Two-sided bounds on the three lowest D levels of charges −1, −1/2, +2 with masses 2, 1, ∞

Particles 1, 2 and 3 have charges −1, −1/2, +2 and masses 2, 1, ∞, and move in continuous space. With ħ = 1,
H = p₁²/4 + p₂²/2 − 2/r₁ − 1/r₂ + 0.5/r₁₂,
where r₁ and r₂ are measured from particle 3.
The D sector has L = 2 and even parity. Its continuum starts at E∞ = −4, the 1s energy of the pair (1, 3). Enclose its lowest levels E₁ ≤ E₂ ≤ E₃, relative to the binding energies Bₖ = E∞ − Eₖ.

Bounds and the final ranges are rounded outwards (lower ends down, upper ends up). Gaps, shortfalls and percentages in the text come from the printed numbers, unless stated otherwise.

Dropping the repulsion. Removing the positive term 0.5/r₁₂ lowers every level and leaves the hydrogenic energies −4/n₁² − 0.5/n₂², of which those with both particles above 1s lie in the continuum. So E₁ ≥ −4.055555556 (1s3d), E₂ ≥ −4.031250000 (1s4d), E₃ ≥ −4.020000000 (1s5d) and E₄ ≥ −4.013888889 (1s6d). Particle 1's orbital is named first. The radial functions begin 1s ∝ exp(−4r₁), 3d ∝ r₂² exp(−(1/3)r₂), 4d ∝ r₂²(1 − (1/12)r₂) exp(−0.25r₂), 5d ∝ r₂²(1 − (2/15)r₂ + 0.00381r₂²) exp(−0.2r₂) and 6d ∝ r₂²(1 − (1/6)r₂ + 0.00794r₂² − 1.10e-4r₂³) exp(−(1/6)r₂).

Bazley's projection. Part of the repulsion can be put back: summed over the lowest j of these states, Cauchy–Schwarz gives 1/r₁₂ ≥ Σ |m⟩(D⁻¹)ₘₙ⟨n| with Dₘₙ = ⟨m|r₁₂|n⟩. For 1s3d, 1s4d, 1s5d and 1s6d,
D ≈ [10.5, −3.38, −1.33, −0.778; −3.38, 21.0, −6.17, −2.43; −1.33, −6.17, 34.5, −9.51; −0.778, −2.43, −9.51, 51.0],
0.5D⁻¹ ≈ [0.0515, 0.00978, 0.00430, 0.00205; 0.00978, 0.0274, 0.00599, 0.00257; 0.00430, 0.00599, 0.0167, 0.00346; 0.00205, 0.00257, 0.00346, 0.0106],
whose diagonal keeps 93%, 88%, 84% and 76% of their mean repulsions 0.0556, 0.0313, 0.0200 and 0.0139. Adding such a matrix, unrounded, to the j energies and diagonalizing gives the bounds below, for some of the j tried. States left out keep their energies, and are named in brackets where they set a bound.
j | up to | E₁ ≥ | E₂ ≥ | E₃ ≥ | E₄ ≥
1 | 1s3d | −4.031250000 (1s4d) | −4.020000000 (1s5d) | −4.013888889 (1s6d) | −4.010204082 (1s7d)
2 | 1s4d | −4.020000000 (1s5d) | −4.013888889 (1s6d) | −4.013845311 | −4.010204082 (1s7d)
3 | 1s5d | −4.013914818 | −4.013888889 (1s6d) | −4.010204082 (1s7d) | −4.007812500 (1s8d)
4 | 1s6d | −4.013914818 | −4.010204082 (1s7d) | −4.007825067 | −4.007812500 (1s8d)
5 | 1s7d | −4.013914818 | −4.007826126 | −4.007812500 (1s8d) | −4.006172840 (1s9d)
7 | 1s9d | −4.013914805 | −4.007826125 | −4.005007637 | −4.005000000 (1s10d)
8 | 1s10d | −4.013914795 | −4.007826125 | −4.005007637 | −4.004132232 (1s11d)
9 | 1s11d | −4.013914785 | −4.007826125 | −4.005007637 | −4.003476853
15 | 1s17d | −4.013914744 | −4.007826125 | −4.005007636 | −4.003476853

Temple and Lehmann. Take the bound on E₄, rounded down, as ρ = −4.00348. No level lies between E₃ and ρ, so (H − E₃)(H + 4.00348) ≥ 0. Any ψ with ⟨H⟩ < −4.00348 and variance σ² then gives E₃ ≥ ⟨H⟩ − σ²/(−4.00348 − ⟨H⟩). Temple's bound uses the third Rayleigh–Ritz function, and Lehmann's the function that maximizes the right-hand side, among
ψ = [w₂²P(Ω) + w₁w₂P(Ω − 2) + w₁²P(Ω − 4)] exp(−4r₁ − 0.077r₂) + [w₂²P(Ω − 1) + w₁w₂P(Ω − 2)] exp(−3.1r₁ − 3.1r₂),
where wⱼ = xⱼ + iyⱼ, and each P(n) is any polynomial of degree n in r₁, r₂, r₁₂ (absent for n < 0). For φ = w₂² exp(−4r₁ − 0.077r₂), with θᵢ the angle at particle i,
Hφ/φ ≈ −4.0030 − 0.769/r₂ + 0.5/r₁₂,
[H, r₁₂]φ/φ ≈ −3.5/r₁₂ + 2 cos θ₁ + 0.077 cos θ₂ + 2w₁/(w₂r₁₂),
so a factor 1 + (1/3)r₁₂ cancels φ's pole at r₁₂ = 0. The table gives the Ritz upper bound, that function's variance, the two lower bounds, and the gap from Lehmann to Ritz.
Ω | terms | Ritz | σ² | Temple | Lehmann | gap/B₃ | seconds
1 | 5 | −0.0088 | 5.33 | – | – | – | 0.01
2 | 16 | −4.00452 | 8.85e-7 | −4.00538 | −4.00509 | 0.11 | 0.05
3 | 38 | −4.00487 | 6.30e-7 | −4.00533 | −4.00504 | 0.034 | 0.1
4 | 76 | −4.004978 | 2.92e-7 | −4.00518 | −4.005037 | 0.012 | 0.3
5 | 135 | −4.004997 | 1.26e-7 | −4.005081 | −4.005017 | 0.0040 | 0.8
6 | 220 | −4.0049998 | 6.78e-8 | −4.005045 | −4.0050098 | 0.0020 | 3
Up to Ω = 1 the Ritz value exceeds −4.00348, so no lower bound is given. Interval arithmetic certifies −4.0050098 ≤ E₃ ≤ −4.0049998, and the upper bound gives the scale B₃ ≈ 0.005000.

A certificate of 10 terms:
ψ = (1 − 0.301r₂ − 0.000447r₁₂ + 0.0137r₂² + 0.0000103r₁₂² − 0.00015r₂³ − 0.0000000708r₁₂³) w₂² exp(−4r₁ − 0.077r₂) + (−3.93r₂² + 4.3r₁r₂ − 1.6r₁²) w₂² exp(−3.1r₁ − 3.1r₂)
has ⟨H⟩ ≈ −4.0040939 and σ² ≈ 5.808e-7. Subtracting 5.808e-7/0.0006139 gives E₃ ≥ −4.005040, which is 0.0080 B₃ short of the upper bound. Refitting without each term in turn, with unrounded coefficients, multiplies the shortfall by 1.0, 1.1, 1.0, 1.5, 1.0, 2.3, 1.0, 1.0, 1.0, 1.0. With so few terms the bound is still weaker than Bazley's −4.005007636.

Uncertified moments of three trial functions for E₃, where a cusp is the mean logarithmic slope of ψ at contact:
function | Ritz, Ω = 2 | Lehmann, Ω = 2 | Ritz, Ω = 6
⟨r₁⟩ | 0.3750 | 0.3750 | 0.3750
⟨r₂⟩ | 93.64 | 93.64 | 68.99
⟨r₁₂⟩ | 93.64 | 93.64 | 68.99
⟨1/r₁₂⟩ | 0.01264 | 0.01191 | 0.01999
cusp in r₁ (Kato's value: −4) | −4.000 | −4.000 | −4.000

Level 2. The lower bound on E₃, rounded down, now serves as ρ = −4.00501, with
ψ = [w₂²P(Ω) + w₁w₂P(Ω − 2) + w₁²P(Ω − 4)] exp(−4r₁ − 0.096r₂) + [w₂²P(Ω − 1) + w₁w₂P(Ω − 2)] exp(−3.1r₁ − 3.1r₂). Its first term has Hφ/φ ≈ −4.0046 − 0.712/r₂ + 0.5/r₁₂.
Ω | terms | Ritz | σ² | Temple | Lehmann | gap/B₂ | seconds
1 | 5 | −4.007193 | 2.004e-6 | −4.00812 | −4.00797 | 0.099 | 0.01
2 | 16 | −4.007687 | 1.07e-6 | −4.00809 | −4.00788 | 0.025 | 0.02
3 | 38 | −4.007797 | 3.78e-7 | −4.00794 | −4.007858 | 0.0078 | 0.06
4 | 76 | −4.007811 | 1.72e-7 | −4.007873 | −4.007829 | 0.0023 | 0.2
5 | 135 | −4.007812 | 1.05e-7 | −4.007850 | −4.007824 | 0.0015 | 0.6
6 | 220 | −4.0078125 | 6.59e-8 | −4.007837 | −4.0078214 | 0.0011 | 3
So −4.0078214 ≤ E₂ ≤ −4.0078125, and the upper bound gives the scale B₂ ≈ 0.007813.

A certificate of 9 terms:
ψ = (1 + 0.00065r₁₂ − 0.00045r₂² + 0.000000041r₁r₁₂ − 0.000014r₁₂² − 0.000024r₂³ + 0.0000016r₁r₂² − 0.0000016r₁r₂r₁₂ + 0.000000076r₁₂³) w₂² exp(−4r₁ − 0.096r₂)
has ⟨H⟩ ≈ −4.0062891 and σ² ≈ 2.0081e-6. Subtracting 2.0081e-6/0.0012791 gives E₂ ≥ −4.007860, which is 0.0061 B₂ short of the upper bound. Refitted without each term in turn, the shortfall grows by factors of 5.7, 1.0, 1.1, 1.0, 1.0, 2.2, 1.0, 1.0, 1.0. With so few terms the bound is still weaker than Bazley's −4.007826125.

Where the slack in E₂ is. By quadrature, each range of the larger distance holds these shares of the Ritz function's probability and variance:
max(r₁, r₂) | probability at Ω = 4 | σ² at Ω = 2 | σ² at Ω = 4
below 0.1 | < 0.1% | < 0.1% | < 0.1%
0.1 to 2 | < 0.1% | 2.3% | 15.9%
2 to 40 | 39.9% | 78.7% | 72.4%
40 to 100 | 60.1% | 14.5% | 7.4%
above 100 | < 0.1% | 4.5% | 4.3%

Level 1. The lower bound on E₂, rounded down, now serves as ρ = −4.00783, with
ψ = [w₂²P(Ω) + w₁w₂P(Ω − 2) + w₁²P(Ω − 4)] exp(−4r₁ − 0.22r₂) + [w₂²P(Ω − 1) + w₁w₂P(Ω − 2)] exp(−3.1r₁ − 3.1r₂). Its first term has Hφ/φ ≈ −4.0242 − 0.34/r₂ + 0.5/r₁₂.
Ω | terms | Ritz | σ² | Temple | Lehmann | gap/B₁ | seconds
0 | 1 | −4.0124 | 2.92e-5 | −4.0188 | −4.0188 | 0.46 | 0.01
1 | 5 | −4.01376 | 3.87e-6 | −4.01442 | −4.01407 | 0.022 | 0.01
2 | 16 | −4.013879 | 6.79e-7 | −4.01400 | −4.013918 | 0.0028 | 0.05
3 | 38 | −4.0138885 | 1.33e-7 | −4.013911 | −4.013900 | 8.3e-4 | 0.1
4 | 76 | −4.0138890 | 4.11e-8 | −4.0138958 | −4.0138931 | 3.0e-4 | 0.2
5 | 135 | −4.0138890 | 1.23e-8 | −4.0138911 | −4.0138904 | 1.0e-4 | 0.9
6 | 220 | −4.013889036 | 3.97e-9 | −4.01388970 | −4.01388944 | 2.9e-5 | 3
So −4.01388944 ≤ E₁ ≤ −4.013889036, and the upper bound gives the scale B₁ ≈ 0.01389.

A certificate of 8 terms:
ψ = (1 + 0.068r₂ + 0.0046r₁₂ − 0.0016r₁r₂ + 0.0016r₁r₁₂ − 0.00019r₁₂² + 0.000085r₂³ + 0.0000025r₁₂³) w₂² exp(−4r₁ − 0.22r₂)
has ⟨H⟩ ≈ −4.0138874 and σ² ≈ 1.35e-7. Subtracting 1.35e-7/0.0060574 gives E₁ ≥ −4.013910, which is 0.0015 B₁ short of the upper bound. Refitted without each term in turn, the shortfall grows by factors of 50, 21, 1.8, 1.7, 1.7, 1.4, 7.1, 1.2.

Lehmann's bound on E₁ at Ω = 4, with other proved values of ρ, each rounded down, and its shortfall from the upper bound −4.013889036:
level that ρ bounds, and how | ρ | E₁ ≥ | shortfall/B₁
E₂, Bazley, j = 2 | −4.013888889 | −4.24 | 16
E₂, as above | −4.00783 | −4.0138931 | 2.9e-4
Lehmann's method can also skip a level. Bazley gives E₃ ≥ −4.00501, and if (H − E)(H + 4.00501) is negative on a two-dimensional space, then two levels lie in between, so E₁ > E. At Ω = 4 that gives E₁ ≥ −4.0138918, and cuts the shortfall from 2.9e-4 to 2.0e-4 B₁.

What follows. Far out, particle 2 feels −0.5/r, so B = 0.125/ν² defines an effective quantum number ν. For E₃ Lehmann's bound is not the best one, and the better one is used for Bₖ. The last 3 columns show how far each lower bound falls short of the best upper one, divided by that level's scale.
k | Bₖ | ν | no repulsion | Bazley | Lehmann
1 | 0.013889036 to 0.013889440 | 2.99994 to 2.99999 | 3.0 | 0.0019 | 2.9e-5
2 | 0.0078125 to 0.0078214 | 3.997 to 4.000 | 3.0 | 0.0017 | 0.0011
3 | 0.004999800 to 0.005007636 | 4.996 to 5.001 | 3.0 | 0.0016 | 0.0020